Three strictly correlated electrons in a row of two Gaussian dots

On a continuous line, the density ρ is a sum of normalized peaks, with weights 1.75 for exp(−0.5x²) and 1.25 for exp(−(x − 3)²). Pairs at distance d repel with w = 1/d. V is the least mean repulsion of any plan, a joint distribution of the three positions with density ρ.

Bounds on the repulsion are rounded outwards (lower ones down, upper ones up), but the terms of a sum to the nearest. Gaps come from the printed numbers.

Let N(x) be the mean number to the left of x. For falling, convex w, Seidl's plan is optimal (Colombo, De Pascale and Di Marino): draw t uniformly from (0, 1), and put the electrons where N(x) = t, t + 1 and t + 2. It keeps the count in every interval as steady as whole numbers allow. Here the electrons' territories meet at x = 0.18 and 2.43.

To bound its energy, cut t into K equal slices. Since w is convex, a pair's mean repulsion in a slice is at least w at its mean distance (Jensen), and at most the chord of w there, drawn across all distances that the positions' ranges allow (w at the least, if they are unbounded). For K = 5, with the chords from unrounded positions:
t | ranges of the positions | mean positions | repulsion ≥ | ≤
0 to 0.2 | −∞ to −1.20, 0.18 to 0.48, 2.43 to 2.75 | −1.69, 0.33, 2.60 | 0.4950 + 0.2331 + 0.4405 ≥ 1.168 | 1.447
0.2 to 0.4 | −1.20 to −0.74, 0.48 to 0.84, 2.75 to 3.04 | −0.9568, 0.6545, 2.8974 | 0.62062 + 0.25946 + 0.44585 ≥ 1.325 | 1.379
0.4 to 0.6 | −0.74 to −0.40, 0.84 to 1.33, 3.04 to 3.33 | −0.57, 1.07, 3.18 | 0.6098 + 0.2667 + 0.4739 ≥ 1.350 | 1.411
0.6 to 0.8 | −0.40 to −0.11, 1.33 to 1.98, 3.33 to 3.70 | −0.25, 1.65, 3.51 | 0.5263 + 0.2660 + 0.5376 ≥ 1.329 | 1.410
0.8 to 1 | −0.11 to 0.18, 1.98 to 2.43, 3.70 to ∞ | 0.036, 2.221, 4.076 | 0.4577 + 0.2475 + 0.5391 ≥ 1.244 | 1.542

Averaging over the slices, with the last upper bound standing for V in gap/V:
K | V ≥ | V ≤ | gap/V | time
1 | 1.27 | no bound | – | 0.01 s
2 | 1.27 | 2.30 | 80% | 0.01 s
5 | 1.2832 | 1.4378 | 12% | 0.02 s
20 | 1.2878 | 1.3021 | 1.1% | 0.06 s
100 | 1.28854 | 1.28981 | 0.099% | 0.3 s
500 | 1.288608 | 1.288759 | 0.012% | 1 s

The dual certificate is the Kantorovich potential u, whose slope at x is the leftward force from the other electrons when one is at x. With u(−∞) = 0, uncertified and from unrounded positions:
x | ρ | N(x) | the others | u′ | u
−2.5 | 0.031 | 0.011 | 0.2, 2.5 | 0.18 | 0.58
−2 | 0.094 | 0.040 | 0.2, 2.5 | 0.25 | 0.68
−1.5 | 0.23 | 0.117 | 0.4, 2.6 | 0.35 | 0.83
−1 | 0.42 | 0.278 | 0.6, 2.9 | 0.45 | 1.03
−0.5 | 0.62 | 0.540 | 1.2, 3.2 | 0.44 | 1.26
0 | 0.70 | 0.875 | 2.2, 3.9 | 0.28 | 1.44
0.5 | 0.62 | 1.210 | −1.2, 2.8 | −0.16 | 1.46
1 | 0.44 | 1.475 | −0.6, 3.1 | −0.17 | 1.37
1.5 | 0.30 | 1.654 | −0.3, 3.4 | −0.03 | 1.31
2 | 0.35 | 1.808 | −0.1, 3.7 | 0.11 | 1.34
2.5 | 0.58 | 2.039 | −2.0, 0.2 | −0.24 | 1.36
3 | 0.71 | 2.373 | −0.8, 0.8 | −0.27 | 1.23
3.5 | 0.55 | 2.700 | −0.3, 1.7 | −0.36 | 1.08
4 | 0.26 | 2.902 | 0.0, 2.2 | −0.38 | 0.88
4.5 | 0.074 | 2.979 | 0.1, 2.4 | −0.28 | 0.71

Moving the peaks, with their shapes fixed (K = 200):
centres | V ≥ | V ≤
0, 1.5 | 2.01495 | 2.01561
0, 2.25 | 1.57102 | 1.57158
0, 4.5 | 1.01370 | 1.01417
0, 6 | 0.88922 | 0.88972